Partition function of an Ising spin glass on a random cubic graph

Spins σ = ±1 on sites a to n have H = −ΣJσσ′ over 21 bonds.
J = 1: ab, an, cn, dn, el, fj, jk
J = −1: bc, bk, dg, dl, hm, il
J = 2: ce, gm, hj
J = −2: ag, ei, fh, fm, ik
Bound ln Z at kT = 3.

Bounds are rounded outwards (lower ones down, upper ones up), and the gaps between them come from the printed numbers.

As a trial state, keep only the tree ab, ag, bk, ce, dg, dn, ei, fm, gm, hj, ik, il, jk. Correlations multiply along it, with t₁ = tanh(1/3) = 0.3215 and t₂ = tanh(2/3) = 0.5828, so the other bonds' J⟨σσ⟩ are: an via gd, t₁²t₂; bc via kie, t₁t₂³; cn via eikbagd, −t₁⁴t₂⁴; dl via gabki, t₁⁴t₂²; el via i, t₁t₂; fh via mgabkj, 2t₁³t₂⁴; fj via mgabk, −t₁³t₂³; hm via jkbag, −t₁³t₂³. Gibbs–Bogoliubov adds (t₁t₂ + t₁²t₂ + t₁t₂³ + t₁⁴t₂² − 2t₁³t₂³ + 2t₁³t₂⁴ − t₁⁴t₂⁴)/T to 14 ln 2 + 6 ln cosh(1/3) + 7 ln cosh(2/3), so ln Z ≥ 11.586. Retuning the tree's correlations gives 11.625, with il moving most, to −0.52.

If a random tree contains each bond with probability ρ, then H is the mean of tree models with couplings J/ρ, and convexity bounds ln Z from above. With the two trees
ag, an, bc, cn, dg, ei, el, fj, fm, gm, hm, ik, jk
ab, ag, bk, ce, dl, dn, ei, fh, fm, gm, hj, ik, il
equally likely, ln Z ≤ 14 ln 2 + (23/2) ln cosh(2/3) + (3/2) ln cosh(4/3) ≤ 13.152. Weighting all spanning trees by Π|J| makes ρ = |J| times the effective resistance: it runs from about 0.42 on fj to about 0.85 on gm. The unrounded values give 13.137.

Any n sites can hold Σρ ≤ n − 1, and within that limit the best ρ evens out |J|/ρ. Taking the densest part each time, and then contracting it, gives the bonds among f, h, j, m, with Σ|J| = 8 for three tree bonds; then the rest, with Σ|J| = 21 for ten tree bonds. So ln Z ≤ 14 ln 2 + 3 ln cosh(8/9) + 10 ln cosh(7/10) ≤ 13.033, whatever the signs.

Splitting Z by the relative signs of some spins merges them into one, which feels the sum of their fields. Each line bounds one branch's ln Z with its own best ρ, after any constant ΣJσσ′/T among the merged spins.
f = h: field 3j − 3m; −2/3 + 13 ln 2 + 2 ln cosh(1) + 10 ln cosh(7/10) ≤ 11.4846
f = −h: field −j − m; 2/3 + 13 ln 2 + 10 ln cosh(2/3) + 2 ln cosh(1/2) ≤ 11.9927
f = h = j: field k − 3m; 1/3 + 12 ln 2 + ln cosh(1) + 10 ln cosh(7/10) ≤ 11.358
f = h = −j: field −k − 3m; −5/3 + 12 ln 2 + ln cosh(1) + 10 ln cosh(7/10) ≤ 9.358
f = −h = j: field k − m; 1/3 + 12 ln 2 + 11 ln cosh(2/3) ≤ 10.934
f = −h = −j: field −k − m; 1 + 12 ln 2 + 11 ln cosh(2/3) ≤ 11.601
f = h = j = b: field a − c − 3m; 1/3 + 11 ln 2 + ln cosh(1) + 2 ln cosh(5/6) + 7 ln cosh(2/3) ≤ 10.47050
f = h = j = −b: field −a + c + 2k − 3m; 1/3 + 11 ln 2 + ln cosh(1) + 2 ln cosh(5/6) + 7 ln cosh(16/21) ≤ 10.87921
f = h = −j = b: field a − c − 2k − 3m; −5/3 + 11 ln 2 + ln cosh(1) + 2 ln cosh(5/6) + 7 ln cosh(16/21) ≤ 8.87921
f = h = −j = −b: field −a + c − 3m; −5/3 + 11 ln 2 + ln cosh(1) + 2 ln cosh(5/6) + 7 ln cosh(2/3) ≤ 8.47050
f = −h = j = b: field a − c − m; 1/3 + 11 ln 2 + 10 ln cosh(2/3) ≤ 10.03278
f = −h = j = −b: field −a + c + 2k − m; 1/3 + 11 ln 2 + 4 ln cosh(3/4) + 6 ln cosh(13/18) ≤ 10.43616
f = −h = −j = b: field a − c − 2k − m; 1 + 11 ln 2 + 4 ln cosh(3/4) + 6 ln cosh(13/18) ≤ 11.10282
f = −h = −j = −b: field −a + c − m; 1 + 11 ln 2 + 10 ln cosh(2/3) ≤ 10.69944
The table sums Z over these branches and those of further splits, giving each its own retuned tree for the lower bound. The spins are picked greedily for the upper bound, in an untimed search. Gaps are relative to ln Z − 14 ln 2, which by enumeration is 2.243.
spins merged | ln Z ≥ | ln Z ≤ | gap | time
fh | 11.686 | 12.464 | 35% | 0.1 s
fhj | 11.685 | 12.478 | 35% | 0.2 s
fhjb | 11.728 | 12.498 | 34% | 0.4 s
fhjbn | 11.786 | 12.313 | 23% | 0.6 s
fhjbng | 11.865 | 12.112 | 11% | 1 s
fhjbnga | 11.865 | 12.112 | 11% | 2 s
fhjbngam | 11.865 | 12.112 | 11% | 3 s

Of three rings of 3 bonds, fhj and fhm are frustrated; of three rings of 4 bonds, abcn is frustrated. Enumeration gives the levels −23 (×2), −21 (×6), −19 (×26), −17 (×70), … and ln Z = 11.947. Bethe's choice ρ = 1 gives 12.073. At other temperatures, without branching, ln Z is bounded as follows.
T | tree ≥ | exact | reweighted ≤
12 | 9.82 | 9.86 | 9.93
6 | 10.19 | 10.30 | 10.60
3/2 | 17.06 | 17.41 | 20.71
3/4 | 31.56 | 31.61 | 39.40